Covering a molecule with small reduced density matrices: 6 electrons in 7 orbitals of the cation C=C=[C+]C with its C2–C3 bond stretched to 1.90 Å

The cation C₄H₅⁺ (SMILES C=C=[C+]C, with its heavy atoms numbered from the left), with its C2–C3 bond stretched from 1.24 to 1.90 Å. Its heavy atoms lie in the xy plane. Bond lengths in Å: C3–C4 1.39. We keep 6 electrons in 7 localized RHF/cc-pVDZ orbitals, and freeze the other 22. Filled in the mean field: 1 = σ(C3–C4), 2 = σ(C2–C3), 3 = π(C2–C3). Empty: 4 = pz(C3), 5 = π*(C2–C3), 6 = σ*(C2–C3), 7 = σ*(C3–C4).

H = Σ h_pq E_pq + ½ Σ (pq|rs)(E_pq E_rs − δ_qr E_ps), where E_pq = a_p†a_q + b_p†b_q, and a and b annihilate up and down electrons. Our bounds are for this finite model, defined by these rounded integrals, with h_pq = h_qp, (pq|rs) = (qp|rs) = (rs|pq) and all others zero. Repulsion integrals under 15 were replaced by their mean field. All energies are in millihartree.
h11 = −3370, h22 = −2984, h33 = −2689, h44 = −2808, h55 = −2098, h66 = −2610, h77 = −2069, h12 = −82, h13 = −9, h16 = −36, h17 = −297, h26 = 340, h27 = 10, h35 = 310, h56 = −2, h57 = −6, h67 = 70
(11|11) = 715, (11|22) = 345, (11|33) = 452, (11|44) = 532, (11|55) = 281, (11|66) = 397, (11|77) = 645, (22|22) = 582, (22|33) = 426, (22|44) = 424, (22|55) = 445, (22|66) = 583, (22|77) = 322, (33|33) = 463, (33|44) = 464, (33|55) = 357, (33|66) = 457, (33|77) = 405, (44|44) = 591, (44|55) = 315, (44|66) = 473, (44|77) = 484, (55|55) = 508, (55|66) = 466, (55|77) = 260, (66|66) = 626, (66|77) = 365, (77|77) = 655
(12|12) = 15, (13|13) = 53, (14|14) = 58, (15|15) = 15, (16|16) = 26, (17|17) = 134, (23|23) = 44, (24|24) = 30, (25|25) = 32, (26|26) = 167, (27|27) = 16, (34|34) = 22, (35|35) = 99, (36|36) = 29, (37|37) = 23, (46|46) = 35, (47|47) = 37, (56|56) = 38
(11|12) = −33, (11|16) = 68, (11|17) = 37, (11|26) = −111, (11|27) = 28, (11|35) = −128, (11|67) = 37, (22|12) = 24, (22|16) = −33, (22|17) = 59, (22|27) = −45, (22|67) = 16, (33|12) = 18, (33|17) = 86, (33|26) = −75, (33|35) = −81, (33|67) = 23, (44|12) = 20, (44|17) = 102, (44|26) = −129, (44|35) = −112, (44|67) = 32, (55|16) = −19, (55|17) = 45, (55|26) = 82, (55|27) = −26, (55|35) = 71, (66|12) = 23, (66|16) = −28, (66|17) = 81, (66|27) = −42, (66|67) = 27, (77|12) = −33, (77|16) = 56, (77|17) = −23, (77|26) = −99, (77|27) = 36, (77|35) = −110, (77|67) = 28
(12|16) = −16, (12|17) = 22, (12|26) = −16, (13|15) = −28, (13|23) = 25, (13|36) = −17, (13|37) = 29, (13|57) = −21, (14|24) = 28, (14|46) = −25, (14|47) = 43, (15|37) = −17, (17|26) = −32, (17|27) = −24, (17|35) = −35, (17|67) = 24, (23|36) = −18, (23|56) = 32, (24|46) = −31, (24|47) = 17, (25|36) = 20, (25|56) = 23, (26|35) = 100, (26|67) = −27, (35|67) = −16

We want to raise a lower bound on the energy E of the lowest singlet by treating small clusters of orbitals exactly. Which clusters should they be, and how much does it matter that they agree where they overlap? The variational 2-RDM (two-electron reduced density matrix) lower bound, or bootstrap, is a semidefinite program. Its unknowns are the one- and two-body moments (expectation values), and it minimizes ⟨H⟩ under conditions that the true state meets. The moments that it finds, the minimizer, need not be those of any state. They can be taken real, and averaged over spin rotations and the changes of orbitals' signs that leave H unchanged. We start with the sum rules ⟨N⟩ = 6, ⟨E_pq N⟩ = 6⟨E_pq⟩ and ⟨S²⟩ = 0, and with ⟨O†O⟩ ≥ 0 for every O that removes two electrons (the P condition), adds two (Q) or moves one (G). At each step we try several further conditions, and keep the cheapest that gains at least three quarters as much as the best.

For orbital 1, say, n1 = E11, m1 = 2 − n1, S1 is its spin, and z1, s1 and d1 project on zero, single and double occupation. A configuration lists the number of electrons in each orbital. The upper bound comes from a truncated configuration-interaction (CI) trial state, here multireference CISD (up to two electrons moved from 2220000, 2210100 or 2110110), at −11749.363. Its main configurations, with their weights rounded down, are 2220000 87.3%, 2210100 3.3%, 2110110 3.3%, 2200200 2.5%, 2020020 1.2%, 0220002 0.28%. We build several such states with the help of full CI, which is affordable here, and pick one with a small error. Full CI also guides the search, by showing how much is left to gain. Numbers are computed in floating point unless they are called proved. Proved bounds are rounded outwards. Unproved energies and gains can be off by 1 in their last digit, as we round them so that they add up. Working uses the printed numbers, an expectation value given without working uses the unrounded moments, and a 0 may be a small number rounded.

Step 1. P, Q and G give −11766.851, which leaves a gap of 17.488. We show a few of the moments, rounded, in units of 10⁻⁴. We mostly pick ones that differ a lot from the trial state's, or that a test below depends on.
moment | meaning | trial state | minimizer
d4 | pz(C3) doubly occupied | 54 | 177
m3 | holes in π(C2–C3) | 1380 | 2001
n4 | electrons in pz(C3) | 108 | 428
m3n4 | holes in π(C2–C3) times electrons in pz(C3) | 110 | 844
S4·S5 | spin correlation of pz(C3) and π*(C2–C3) | 0 | −119
E62² | a pair from σ(C2–C3) to σ*(C2–C3) | −2215 | −2611
E62E53 | electrons from σ(C2–C3) to σ*(C2–C3) and from π(C2–C3) to π*(C2–C3) | −3040 | −3393
Against the trial state, the minimizer changes the terms of H that move no electrons by +28.12. Among the others, it saves most on moving two electrons from σ(C2–C3) and π(C2–C3) to π*(C2–C3) and σ*(C2–C3) (−7.15), then a pair from σ(C2–C3) to σ*(C2–C3) (−6.62), then a pair from σ(C3–C4) to σ*(C3–C4) (−5.40).
With K = n4 + n5 + n6 + n7 electrons excited, ⟨K(K − 1)⟩/⟨K⟩ would be 1 for double excitations alone. It is 0.92 in the trial state and 1.50 in the minimizer, whose excitations come in larger bunches.

Erdahl's T1 condition is ⟨O†O + OO†⟩ ≥ 0 for any sum O of products of three annihilators. The three-body terms cancel. T2 is like T1, but for products of a creator followed by two annihilators. The negative eigenvalues of the whole T1 matrix, over spin orbitals, add up to −2956 in those units, with most weight on products of the orbitals 256 (11%), 134 (10%), 147 (7%) and 267 (5%). Those of T2 add up to −14772, led by 3†26 (3%), 6†34 (3%), 5†26 (2%) and 1†26 (2%).

To find the numbered tests, we scan thousands of simple inequalities at the minimizer, and pick a few that it breaks, favouring short ones with a large estimated gain.

(1) An odd number of electrons in π*(C2–C3) leaves a net spin. With Y = n5 − 1 and T = 2 S4 + S5, Y + 2Tz is odd, so its square is at least 1, and averaging over rotations gives 3Y² + 4T² ≥ 3.
⟨Y²⟩ = ⟨1 − n5 + 2 d5⟩ = 10000 − 1550 + 2(329) = 9108
⟨T²⟩ = ⟨3 s4 + ¾ s5 + 4 S4·S5⟩ = 3(74) + ¾(892) + 4(−119) = 415
⟨3Y² + 4T² − 3⟩ = 3(9108) + 4(415) − 30000 = −1016, which is impossible. The trial state gives 0.

(2) The spin of pz(C3) can't pair fully with π(C2–C3) and π*(C2–C3) at once. They have spin j ≤ 1, and its product with a spin ½ is at least −(j + 1)/2. So S4·(S3 + S5) ≥ −s4.
⟨s4 + S3·S4 + S4·S5⟩ = 74 + (−7) + (−119) = −52, which is impossible. The trial state gives 0.

We can ask that a few orbitals have a positive reduced density matrix, with only the electron numbers and spins that the other orbitals can complete. Its higher moments are new unknowns, shared with any other condition on those orbitals.
A condition's cost is its number of Lagrange multipliers: one for an equation or inequality, and r(r + 1)/2 for each spin block with r rows, which makes 3724 for P, Q and G. Its least eigenvalue is that of its matrix at the current minimizer, in the moments' units, with a row for each distinct product of operators. Its gain is the rise in the bound when we add it and solve again. A density matrix has a row for each allowed state. Higher moments are chosen to make the least eigenvalue as large as possible, even where kept conditions share them.
We rank the small sets of orbitals by an estimate of their gain, and try the leading ones and a few others. Once we have kept two sets of four orbitals, we rank only sets of three, and try a set of four only if a test points to it or it was a runner-up in the last step.
condition | cost | least eigenvalue | gain
density matrix of {4,5} | 15 | −11 | 0.268
density matrix of {1,2,4} | 105 | −6.3 | 1.265
density matrix of {1,2,6} | 105 | −4.1 | 0.693
density matrix of {1,2,7} | 105 | −3.0 | 1.286
density matrix of {3,4,5} | 105 | −2.7 | 0.510
density matrix of {4,5,6} | 105 | −3.8 | 0.302
density matrix of {1,2,4,6} | 902 | −2.7 | 3.424
density matrix of {2,3,5,6} | 902 | −3.2 | 3.407
We keep the density matrix of {1,2,4,6}, and the gap falls to 14.064.

T2′ extends T2 by letting each of its two squares add its own single annihilators, on any of the same orbitals, to O. Braces limit O to some orbitals. Doublet or quartet limits O to that spin. An independent density matrix keeps its higher moments to itself, which matters only if it has two or more orbitals in common with another. Three-positivity is ⟨O†O⟩ ≥ 0 for every O with terms of degree one and three, with the three-body moments as new unknowns.
How much of that density matrix was needed? Each of these follows from it, and is tried in its place.
condition | cost | least eigenvalue | gain | part of its gain
T1 on {1,2,4,6} | 220 | −46 | 0.348 | 10%
quartet T2 on {1,2,4,6} | 300 | −38 | 0.723 | 21%
density matrices of {1,2,4}, {1,2,6}, {1,4,6} and {2,4,6} | 420 | −6.3 | 2.414 | 71%
independent density matrices of {1,2,4}, {1,2,6}, {1,4,6} and {2,4,6} | 420 | – | 2.234 | 65%
T2′ on {1,2,4,6} | 2928 | −108 | 2.461 | 72%
T1 on {1,2,4,6} plus T2′ on {1,2,4,6} | 3148 | – | 2.461 | 72%
three-positivity on {1,2,4,6} | 5732 | −82 | 2.908 | 85%

Step 2. The unit is now 10⁻³.
moment | meaning | trial state | minimizer
m3 | holes in π(C2–C3) | 138 | 183
z2 | σ(C2–C3) empty | 15 | 23
m3n4 | holes in π(C2–C3) times electrons in pz(C3) | 11 | 59
S2·S5 | spin correlation of σ(C2–C3) and π*(C2–C3) | 9 | 15
E62E53 | electrons from σ(C2–C3) to σ*(C2–C3) and from π(C2–C3) to π*(C2–C3) | −304 | −334
⟨K(K − 1)⟩/⟨K⟩ is 1.37, against 0.92 in the trial state.

(3) The spin of π*(C2–C3) can couple to σ(C2–C3) only while that holds one electron, and S2·S5 is −¾ in a singlet and ¼ in a triplet. So S2·S5 ≤ ¼ s2.
⟨¼ s2 − S2·S5⟩ = ¼(44) − 15 = −4, which is impossible. The trial state gives 1.8.

condition | cost | least eigenvalue | gain if independent | gain
density matrix of {2,5} | 15 | −2.3 | – | 0.222
density matrix of {1,2,7} | 105 | −0.13 | 0.342 | 0.506
density matrix of {2,3,5} | 105 | −0.60 | – | 0.476
density matrix of {2,5,6} | 105 | −0.69 | 0.371 | 0.485
density matrix of {2,5,7} | 105 | −0.61 | – | 0.417
density matrix of {3,5,6} | 105 | −0.50 | – | 0.247
density matrix of {1,2,6,7} | 902 | −0.12 | 3.433 | 3.848
density matrix of {2,3,5,6} | 902 | −0.25 | 2.817 | 2.894
We keep the density matrix of {1,2,6,7}, and the gap falls to 10.216.

Step 3. The unit is now 10⁻⁴.
moment | meaning | trial state | minimizer
d4 | pz(C3) doubly occupied | 54 | 115
m3 | holes in π(C2–C3) | 1380 | 1746
m3n4 | holes in π(C2–C3) times electrons in pz(C3) | 110 | 561
S4·S5 | spin correlation of pz(C3) and π*(C2–C3) | 0 | −65
E62E53 | electrons from σ(C2–C3) to σ*(C2–C3) and from π(C2–C3) to π*(C2–C3) | −3040 | −3312
⟨K(K − 1)⟩/⟨K⟩ is 1.34, against 0.92 in the trial state.

The negative eigenvalues of T1 add up to −1418, led by 256 (16%), 134 (15%), 235 (10%) and 236 (5%). Those of T2 add up to −7722, led by 3†35 (4%), 3†36 (3%), 3†26 (3%) and 5†35 (3%).

(4) W = S4·S5 − S4·S7 vanishes unless pz(C3) has an unpaired electron. If only orbital 5 has one too, W ≥ −¾, and if only 7 has, W ≥ −¼. If both have, W is 0 in the quartet and ±½√3 in the doublets. So, rounding down, W ≥ −⅞ s4.
⟨⅞ s4 + S4·S5 − S4·S7⟩ = ⅞(58) + (−65) − 21 ≈ −35, which is impossible. The trial state gives 0.

condition | cost | least eigenvalue | gain if independent | gain
density matrix of {2,3,5} | 105 | −5.8 | – | 0.576
density matrix of {2,5,6} | 105 | −6.7 | 0.286 | 0.637
density matrix of {3,5,6} | 105 | −7.5 | – | 0.420
density matrix of {4,5,7} | 105 | −1.5 | – | 0.140
density matrix of {2,3,5,6} | 902 | −2.8 | 2.861 | 3.107
The last addition has raised the gain of the density matrix of {3,5,6} from 0.247 to 0.420. We keep the density matrix of {2,3,5,6}, and the gap falls to 7.109.

In one more step we solve with 4 conditions, but the one that we would keep narrows the gap by only 3%. We stop without it.

These three additions cost 2706. Leaving out each addition in turn would lose 1.114, 4.061 and 3.107. For comparison, P, Q and G would leave 12.081 with the density matrices of all triples at a cost of 3675, or 9.095 with all of T1 at a cost of 6958, or 2.410 with all of T2′ at a cost of 74781.

For the conditions that we kept, the Lagrange multipliers write H as a constant plus terms with nonnegative expectation values (a sum-of-squares certificate, too long to print). Rounding them and the trial state, checking in exact arithmetic and rounding the result outwards proves −11756.473 ≤ E ≤ −11749.363.
Evaluating the certificate in the trial state shows where the remaining gap is, rounded so as to add up: 0.770 in P, 0.820 in Q, 3.345 in G, 0.493 in the density matrix of {1,2,4,6}, 0.531 in the density matrix of {1,2,6,7} and 1.150 in the density matrix of {2,3,5,6}. Full CI gives −11750.567, so 1.204 of the gap is the trial state's own error.